Exactly solvable pieces for the spin-1/2 Heisenberg model on the maple-leaf lattice, J = (1, 1, 1)

Spins 1/2 sit on the infinite maple-leaf lattice (3⁴.6). Its 2D cell has six sites (A1 to A6), and A4(0,−1) is A4 shifted by (0,−1) cells. Each cell's 15 bonds form three symmetry classes:
class 1, J₁ = 1: A1–A2, A1–A5, A2–A5, A3–A4, A3–A6, A4–A6 (making triangles)
class 2, J₂ = 1: A1–A4(0,−1), A2–A6, A3–A5(−1,0) (making dimers)
class 3, J₃ = 1: A1–A3(1,0), A1–A6(0,−1), A2–A3, A2–A4(0,−1), A4–A5(−1,0), A5–A6 (making hexagons)
H = Σ J Sᵢ·Sⱼ counts each bond once, with ħ = 1. Bound the ground-state energy per site, e.

Decimal bounds are rounded outwards (lower ones down, upper ones up). Gaps and percentages come from the printed numbers.

Let cₖ be the mean of ⟨S·S⟩ over class k. The classes have 1, 1/2 and 1 bonds per site, so e = c₁ + (1/2)c₂ + c₃. An operator inequality on a small piece, averaged over its symmetry copies, constrains c₁, c₂ and c₃ in any state. Minimizing e under such constraints gives a lower bound. A piece's sites are numbered as listed, and a sum of spins shares its letter with its quantum number.

Single bonds allow −3/4 ≤ c₁, c₂, c₃ ≤ 1/4, so e ≥ −15/8, with the optimum c = (−3/4, −3/4, −3/4).

Stars.
(a) On the five-arm star {A1, A2, A5, A3(1,0), A4(0,−1), A6(0,−1)}, K = S₂+…+S₆ and T = S₁+K give S₁·K = (1/2)T(T+1) − (1/2)K(K+1) − 3/8, with minimum −7/4 at (K, T) = (5/2, 2) (next −5/4 at (3/2, 1), then −3/4 at (1/2, 0)). Its bonds 1–2, 1–3 (class 1), 1–5 (class 2) and 1–4, 1–6 (class 3) give 2c₁ + c₂ + 2c₃ ≥ −7/4, which the last optimum's −15/4 violates.
By (a), e = (1/2)(2c₁ + c₂ + 2c₃) ≥ −7/8, now at c = (−1/4, −3/4, −1/4).

Simplices.
(b) On the triangle {A1, A5, A3(1,0)}, T = S₁+S₂+S₃ gives S₁·S₂ + S₁·S₃ + S₂·S₃ = (1/2)T(T+1) − 9/8, with minimum −3/4 at T = 1/2 (next 3/4 at 3/2). Its bonds 1–2 (class 1), 2–3 (class 2) and 1–3 (class 3) give c₁ + c₂ + c₃ ≥ −3/4, which the last optimum's −5/4 violates.
The new optimum also rests on a piece of an earlier kind.
(c) On the four-arm star {A1, A2, A5, A3(1,0), A6(0,−1)}, K = S₂+S₃+S₄+S₅ and T = S₁+K give S₁·K = (1/2)T(T+1) − (1/2)K(K+1) − 3/8, with minimum −3/2 at (K, T) = (2, 3/2) (next −1 at (1, 1/2), then 0 at (0, 1/2)). Its bonds 1–2, 1–3 (class 1) and 1–4, 1–5 (class 3) give 2c₁ + 2c₃ ≥ −3/2, which the last optimum's −1 satisfies.
By (c) and (b), e = (1/4)(2c₁ + 2c₃) + (1/2)(c₁ + c₂ + c₃) ≥ −3/8 − 3/8 = −3/4, now at c = (−1/4, 0, −1/2).

Complete multipartite pieces gain nothing, as c = (−1/4, 0, −1/2) still satisfies both inequalities kept for these pieces: 2c₁ + c₂ + c₃ ≥ −2, from equal weights on the square {A1, A2, A5, A4(0,−1)} (opposite corners first); and 2c₁ + 2c₃ ≥ −2, from equal weights on the square {A1, A4(1,0), A5, A3(1,0)} (opposite corners first).

Pieces with weighted inner bonds.
(d) On the bow tie {A1, A5, A3(1,0), A4(0,−1), A6(0,−1)}, K = S₂+S₃, L = S₄+S₅, M = K+L and T = S₁+M give 2S₁·M + S₄·S₅ + S₂·S₃ = T(T+1) − M(M+1) + (1/2)L(L+1) + (1/2)K(K+1) − 9/4, with minimum −5/2 at (K, L, M, T) = (0, 1, 1, 1/2) and (1, 1, 2, 3/2) (next −3/2 at (0, 0, 0, 1/2) and (1, 1, 1, 1/2)), up to swapping like groups of sites. Its bonds 1–2, 4–5 (class 1), 1–4, 2–3 (class 2) and 1–3, 1–5 (class 3), counted with their weights, give 3c₁ + 3c₂ + 4c₃ ≥ −5/2, which the last optimum's −11/4 violates.
(e) On the 5-site piece {A1, A6(0,−1), A5, A2, A3(1,0)}, K = S₄+S₅, L = S₃+K, M = S₂+L and T = S₁+M give 3S₁·M + S₃·K = (3/2)T(T+1) − (3/2)M(M+1) + (1/2)L(L+1) − (1/2)K(K+1) − 3/2, with minimum −4 at (K, L, M, T) = (1, 1/2, 1, 1/2) and (1, 3/2, 2, 3/2) (next −3 at (0, 1/2, 1, 1/2)). Its bonds 1–3, 1–4, 3–4 (class 1), 3–5 (class 2) and 1–2, 1–5 (class 3), counted with their weights, give 7c₁ + c₂ + 6c₃ ≥ −4, which the last optimum's −19/4 violates.
(f) On the 6-site piece {A1, A3(1,0), A2, A5, A4(0,−1), A6(0,−1)}, K = S₃+S₄, L = S₅+S₆, M = S₂+K+L and T = S₁+M give 2S₁·M + S₅·S₆ + S₃·S₄ = T(T+1) − M(M+1) + (1/2)L(L+1) + (1/2)K(K+1) − 9/4, with minimum −3 at (K, L, M, T) = (0, 0, 1/2, 0), (0, 1, 3/2, 1) and (1, 1, 5/2, 2) (next −2 at (0, 1, 1/2, 0) and (1, 1, 3/2, 1)), up to swapping like groups of sites. Its bonds 1–3, 1–4, 3–4, 5–6 (class 1), 1–5 (class 2) and 1–2, 1–6 (class 3), counted with their weights, give 6c₁ + 2c₂ + 4c₃ ≥ −3, which the last optimum's −7/2 violates.
By (d), (e) and (f), e = (1/8)(3c₁ + 3c₂ + 4c₃) + (1/16)(7c₁ + c₂ + 6c₃) + (1/32)(6c₁ + 2c₂ + 4c₃) ≥ −5/16 − 1/4 − 3/32 = −21/32, now at c = (−3/16, −1/16, −7/16).

Trial states give upper bounds.
Point the spins in a plane, with A1 at 0°, A2 at 120°, A3 at 270°, A4 at 150°, A5 at 240°, A6 at 30°, and turn them by 240° and 240° per cell along the two axes. Then c₁ = (1/4)cos 120°, c₂ = (1/4)cos 90° and c₃ = (1/4)cos 150°, so e ≤ −0.3415.
Put A3 and A5 down and A1, A2, A4 and A6 up, reversing with each step along the second axis. Then 4 of 6, 1 of 3 and 6 of 6 bonds are antiparallel, so c = (−1/12, 1/12, −1/4) and e ≤ −7/24 < −0.2916.
On each antiparallel bond, with i up and j down, now apply exp(−2iθ SˣᵢSʸⱼ), and write s = sin θ, u = cos θ. These gates commute, and a partner of spin S shortens a site's mean spin by u^(2S). Summing 2S over a site's partners gives m = 4 (A1, A3, A4, A5) and 3 (A2, A6). With g = uᵐ⁻¹, a gated bond's ⟨S·S⟩ is multiplied by gᵢgⱼ + s(gᵢ + gⱼ), and any other's by u^(2S) for each partner that its ends don't share:
  c₁ = (1/12)u³ − (1/12)u⁵ − (1/12)u⁶ − (1/12)su² − (1/4)su³
  c₂ = (1/12)u² + (1/12)u⁴ − (1/12)u⁶ − (1/6)su³
  c₃ = −(1/6)u⁵ − (1/12)u⁶ − (1/6)su² − (1/3)su³
At s = 0.33, c ≈ (−0.1452, 0.0352, −0.3254) and e ≤ −0.4530.
Or isolate the braced square {A2, A5, A1, A6} and the bond {A3, A4}, repeated in every cell. Rotation-averaged ground states make all other bonds vanish. On {A2, A5, A1, A6}, K = S₃+S₄ and T = S₁+S₂+K give S₁·S₂ + S₁·K + S₂·K = (1/2)T(T+1) − (1/2)K(K+1) − 3/4, with minimum −7/4 at (K, T) = (1, 0). So e ≤ (−7/4 − 3/4)/6 = −5/12 < −0.4166.

Each row keeps the pieces above it, except in the last column. Gaps run from the exact fractions above to the −0.4530 of the gated state, relative to its magnitude.
pieces added | inequalities kept for these pieces (the strongest for each left side) | e ≥ | gap | e ≥ from these and single bonds
single bonds | 6 | −1.8750 | 314% | −1.8750
stars | 13 | −0.8750 | 93% | −0.8750
simplices | 2 | −0.7500 | 66% | −0.8750
complete multipartite pieces | 2 | −0.7500 | 66% | −1.3750
pieces with weighted inner bonds | 63 | −0.6563 | 45% | −0.6563
The last column also rests on:
  for simplices, e = (1/2)(−c₂) + (c₁ + c₂ + c₃) ≥ −1/8 − 3/4 = −7/8
  for complete multipartite pieces, e = (1/2)c₃ + (1/2)(2c₁ + c₂ + c₃) ≥ −3/8 − 1 = −11/8
Of the inequalities kept in all rows together, 72 aren't printed above, as no bound in the table needs them.

So −0.6563 ≤ e ≤ −0.4530. The gated state leaves slack 0.8684 in (d), 1.0664 in (e) and 0.8976 in (f). Multiplied by 1/8, 1/16 and 1/32, that is 53%, 33% and 14% of the gap of 0.2033. With e ≤ −0.4530, single bonds and the lettered inequalities force c₁ ≥ −0.594; c₂ ≥ −0.594.

Varying J₃ alone also uses:
  3c₁ ≥ −3/4, from equal weights on the triangle {A1, A2, A5}
  5c₁ + 2c₂ ≥ −9/4, from weights 2 (1–2, 1–3, 1–4) and 1 (3–4) on the tailed triangle {A1, A4(0,−1), A2, A5}
  2c₁ + c₂ + 4c₃ ≥ −9/4, from weights 2 (1–2, 1–3, 1–4) and 1 (3–4) on the tailed triangle {A1, A6(0,−1), A5, A3(1,0)}
  4c₁ + 3c₂ + 7c₃ ≥ −4, from weights 3 (1–2, 1–3, 1–4, 1–5) and 1 (3–4, 3–5) on the 5-site piece {A1, A3(1,0), A4(0,−1), A2, A6(0,−1)}
The bound is then a broken line:
J₃ | optimal c | e ≥
0 to 1/6 | (−3/20, −3/4, 3/20) | −21/40 + (3/20)J₃
1/6 to 1/2 | (−1/4, −1/2, 0) | −1/2
1/2 to 5/6 | (−1/4, −1/4, −1/4) | −3/8 − (1/4)J₃
5/6 to 47/34 | (−3/16, −1/16, −7/16) | −7/32 − (7/16)J₃
47/34 to 2 | (−13/84, 1/84, −41/84) | −25/168 − (41/84)J₃